Weighted clusters for the spin-1/2 Heisenberg model in a field on the bilayer J₁–J₂ square lattice, J = (1, 1, 1), h = 4

Spins 1/2 sit on the infinite bilayer J₁–J₂ square lattice. Its 2D cell has two sites (A1, A2), and A1(1,0) is A1 shifted by (1,0) cells. Each cell's nine bonds form three symmetry classes:
class 1, J₁ = 1: A1–A1(1,0), A1–A1(0,1), A2–A2(1,0), A2–A2(0,1) (in a layer, making separate nets)
class 2, J₂ = 1: A1–A1(1,1), A1–A1(1,−1), A2–A2(1,1), A2–A2(1,−1) (in a layer, making separate nets)
class 3, J₃ = 1: A1–A2 (rungs, making dimers)
H = Σ J Sᵢ·Sⱼ − h Σ Sᶻᵢ counts each bond once, with h = 4 and ħ = 1. Bound the ground-state energy per site, e.

Bounds are rounded outwards (lower ones down, upper ones up), and a tiny safety margin can shift even round values. Unless stated otherwise, gaps and percentages come from the printed numbers.

Let c₁, c₂, c₃ be the means of ⟨S·S⟩ over each class and m that of ⟨Sᶻ⟩ over the sites. Then e = 2c₁ + 2c₂ + 0.5 c₃ − 4m. Let each bond take the field (4/9)|J| from each end. One bond splits by its total Sᶻ, with levels −0.75, 0.25, −7/36, 25/36. Term by term, e ≥ −(9/2) × 0.75 = −3.3750.

Any state bounds e from above. These repeat a unit along the given cell vectors, perhaps with commuting or disjoint gates on top, so that interval arithmetic can evaluate them on the infinite lattice.
optimized unit | repeated by | e ≤
four unentangled spins | (1,0) (0,2) | −1.1964
four spins with 18 commuting gates exp(−iθSᶻSᶻ), one a bond, in local axes | (1,0) (0,2) | −1.2660
one 16-site cluster | (3,−2) (1,2) | −1.2458
one 16-site cluster joined by four 4-site gates | (3,−2) (1,2) | −1.2640

For Anderson's cluster bound, spread one cell's total couplings, 4 for c₁, 4 for c₂, 1 for c₃ and −8 for m, over the matching terms in a cluster, to make an operator W. Averaged over its symmetry copies, ⟨W⟩ = 2e in the ground state, so e ≥ λ/2 for its lowest eigenvalue λ. The weights can be tuned, and other terms added with weights that cancel over equivalent places, since neither changes that average. These are six of 49 clusters tried with tuned weights, each the best trade-off of bound and simplicity in its size range, except IV, picked as a weaker contrast:
I, a triangle with three of its 15 neighbours: A1, A1(1,0), A1(0,−1), A1(1,−1), A2, A1(−1,1)
II, a square with four of its 24 neighbours: A1, A2, A2(1,1), A1(1,1), A1(0,1), A1(1,0), A1(−1,1), A1(0,2)
III, A1 with its nine neighbours: A1, A2, A1(1,0), A1(−1,0), A1(0,1), A1(0,−1), A1(1,1), A1(1,−1), A1(−1,1), A1(−1,−1)
IV, a class-3 bond with eight of its 16 neighbours: A1, A2, A1(1,0), A1(−1,0), A1(0,1), A1(0,−1), A2(1,0), A2(−1,0), A2(0,1), A2(0,−1)
V, A1 with its nine neighbours and two further sites: A1, A1(−1,0), A1(1,0), A1(0,1), A1(0,−1), A1(−1,1), A1(−1,−1), A2, A1(1,1), A1(1,−1), A1(0,2), A1(0,−2)
VI, A1 with its nine neighbours and four further sites: A1, A2, A1(1,0), A1(−1,0), A1(0,1), A1(0,−1), A1(1,1), A1(1,−1), A1(−1,1), A1(−1,−1), A1(2,0), A1(−2,0), A1(0,2), A1(0,−2)

The table has certified lower bounds on e, with the number of free weights in brackets. The gap is from a row's best bound to the best trial state's energy, relative to that energy's magnitude, 1.2660.
cluster | sites | bonds by class | equal weights | tuned weights | added pair terms | added three-site terms | gap | seconds
I | 6 | 4+3+1 | −1.9371 | −1.5444 (7) | −1.5369 (15) | −1.5344 (28) | 21% | 0.4
II | 8 | 6+6+2 | −1.6234 | −1.4638 (10) | −1.4511 (26) | −1.4366 (86) | 13% | 1
III | 10 | 12+8+1 | −1.8986 | −1.3956 (5) | −1.3905 (11) | −1.3836 (32) | 9.3% | 3
IV | 10 | 8+8+5 | −1.5091 | −1.4990 (2) | −1.4964 (4) | −1.4914 (8) | 18% | 2
V | 12 | 14+12+1 | −1.7143 | −1.3905 (11) | −1.3739 (37) | −1.3630 (170) | 7.7% | 46
VI | 14 | 16+16+1 | −1.6334 | −1.3817 (8) | −1.3631 (24) | not run | 7.7% | 14
On V, tuned weights close 72% of the gap from −1.7143, added pair terms 3.7% and added three-site terms 2.4%. The 8 sites of II beat the 10 of IV by 0.0548.

Number the sites of V from 1 to 12. Each row's terms share its weight evenly.
for | terms | equal weight | mean in a ground state of that W | tuned weight
c₁ | 1–2, 1–3 | 4/7 | −0.067 | 1.21
c₁ | 1–4, 1–5 | 4/7 | −0.032 | 1.19
c₁ | 2–6, 2–7, 3–9, 3–10 | 8/7 | 0.088 | 0.77
c₁ | 4–6, 4–9, 5–7, 5–10 | 8/7 | −0.005 | 0.79
c₁ | 4–11, 5–12 | 4/7 | −0.418 | 0.04
c₂ | 1–6, 1–7, 1–9, 1–10 | 4/3 | −0.248 | 3.32
c₂ | 2–4, 2–5, 3–4, 3–5 | 4/3 | −0.364 | 0.34
c₂ | 6–11, 7–12, 9–11, 10–12 | 4/3 | 0.118 | 0.34
c₃ | 1–8 | 1 | −0.570 | 1
m | 1 | −2/3 | −0.269 | −3.61
m | 2, 3 | −4/3 | 0.283 | −0.71
m | 4, 5 | −4/3 | −0.088 | −0.73
m | 6, 7, 9, 10 | −8/3 | 0.473 | −2.23
m | 8 | −2/3 | 0.335 | −0.53
m | 11, 12 | −4/3 | 0.327 | −0.19
Equal weights let m be −0.269 on site 1 but 0.473 on the equivalent site 6. Tuning gives these two terms the weights −3.6 and −0.56, and both means become 0.243 in a mixture of the tuned W's lowest states. For total Sᶻ = 1, 2, 3, 4, 5, W's lowest levels are −2.7536, −2.7805, −2.7819, −2.7811, −2.7378, and no other sector goes below the least of them. With these rounded weights, interval Cholesky factorization proves W ≥ −2.7820, so e ≥ −1.3910. The table's −1.3905 comes from a separate certificate, with the weights tuned to seven decimals.

That optimum still tells apart operators that the lattice makes equivalent. Added terms equalize the sets (a), (b) and (c) in turn, each the best of up to four tried, using ten of the 26 further free weights.
set | added terms | mean just before its turn | weight
(a) | SˣSˣ + SʸSʸ on 1–11, 1–12 | 0.116 | −0.43
(a) | SˣSˣ + SʸSʸ on 2–3 | 0.174 | −0.09
(a) | SˣSˣ + SʸSʸ on 4–5 | 0.176 | −0.08
(a) | SˣSˣ + SʸSʸ on 6–7, 9–10 | 0.178 | 0.27
(a) | SˣSˣ + SʸSʸ on 6–9, 7–10 | 0.186 | 0.33
(b) | Sᶻ₁Sᶻ₃, Sᶻ₁Sᶻ₂ | 0.048 | 0.56
(b) | Sᶻ₁Sᶻ₄, Sᶻ₁Sᶻ₅ | 0.049 | 0.63
(b) | Sᶻ₂Sᶻ₆, Sᶻ₃Sᶻ₉, Sᶻ₂Sᶻ₇, Sᶻ₃Sᶻ₁₀ | 0.026 | −0.63
(b) | Sᶻ₄Sᶻ₉, Sᶻ₅Sᶻ₁₀, Sᶻ₄Sᶻ₆, Sᶻ₅Sᶻ₇ | 0.025 | −0.56
(b) | Sᶻ₄Sᶻ₁₁, Sᶻ₅Sᶻ₁₂ | 0.045 | 0
(c) | Sᶻ₂Sᶻ₉, Sᶻ₂Sᶻ₁₀, Sᶻ₃Sᶻ₆, Sᶻ₃Sᶻ₇ | 0.066 | 0.02
(c) | Sᶻ₂Sᶻ₁₁, Sᶻ₂Sᶻ₁₂, Sᶻ₃Sᶻ₁₁, Sᶻ₃Sᶻ₁₂ | 0.053 | −0.18
(c) | Sᶻ₄Sᶻ₁₀, Sᶻ₅Sᶻ₉, Sᶻ₅Sᶻ₆, Sᶻ₄Sᶻ₇ | 0.069 | 0.16
The 15 earlier weights are now 1.07, 1.02, 0.89, 0.94, 0.08, 3.27, 0.49, 0.24, 1, −3.83, −0.77, −0.91, −1.75, −0.55, −0.19. With this rounding, W ≥ −2.7546, so e ≥ −1.3773, a gain of 0.0137. With unrounded weights, the three steps bring 45%, 50% and 5% of the gain. The table's −1.3739 comes from a separate certificate, with all 37 free weights tuned to seven decimals.

The best lower bound is the table's entry for V with added three-site terms, whose certificate isn't printed. So −1.3630 ≤ e ≤ −1.2660, which is 0.0696 to 0.1666 below the unentangled state's −1.1964.
uncertified mean | optimum of cluster V | best trial state | difference × coefficient in e
c₁ | 0.0312 | 0.0524 | 0.0424
c₂ | −0.1826 | −0.1429 | 0.0794
c₃ | −0.2213 | −0.1489 | 0.0362
m | 0.2374 | 0.2526 | −0.0608
The last column adds up to 0.0972, which differs from cluster V's gap of 0.0970 owing to rounding.

Retuning cluster V, without added terms, at other values of h gives these bounds, beside its uncertified means:
h | e ≥ | c₁ | c₂ | c₃ | m
1 | −0.9470 | −0.04 | −0.31 | −0.36 | 0.06
2 | −1.0353 | −0.03 | −0.29 | −0.34 | 0.12
3 | −1.1822 | −0.01 | −0.24 | −0.30 | 0.17
5 | −1.6538 | 0.05 | −0.13 | −0.17 | 0.28
6 | −1.9787 | 0.11 | −0.02 | −0.03 | 0.36
8 | −2.8751 | 0.25 | 0.25 | 0.25 | 0.50
Used as a trial state at another h, the original ground state has energy e + (−m)(h − 4), which can't be below that row's bound. Since e ≤ −1.2660, h = 6 gives m ≤ (−1.9787 + 1.2660)/(−2) ≤ 0.357 and h = 2 gives m ≥ (−1.0353 + 1.2660)/2 ≥ 0.115.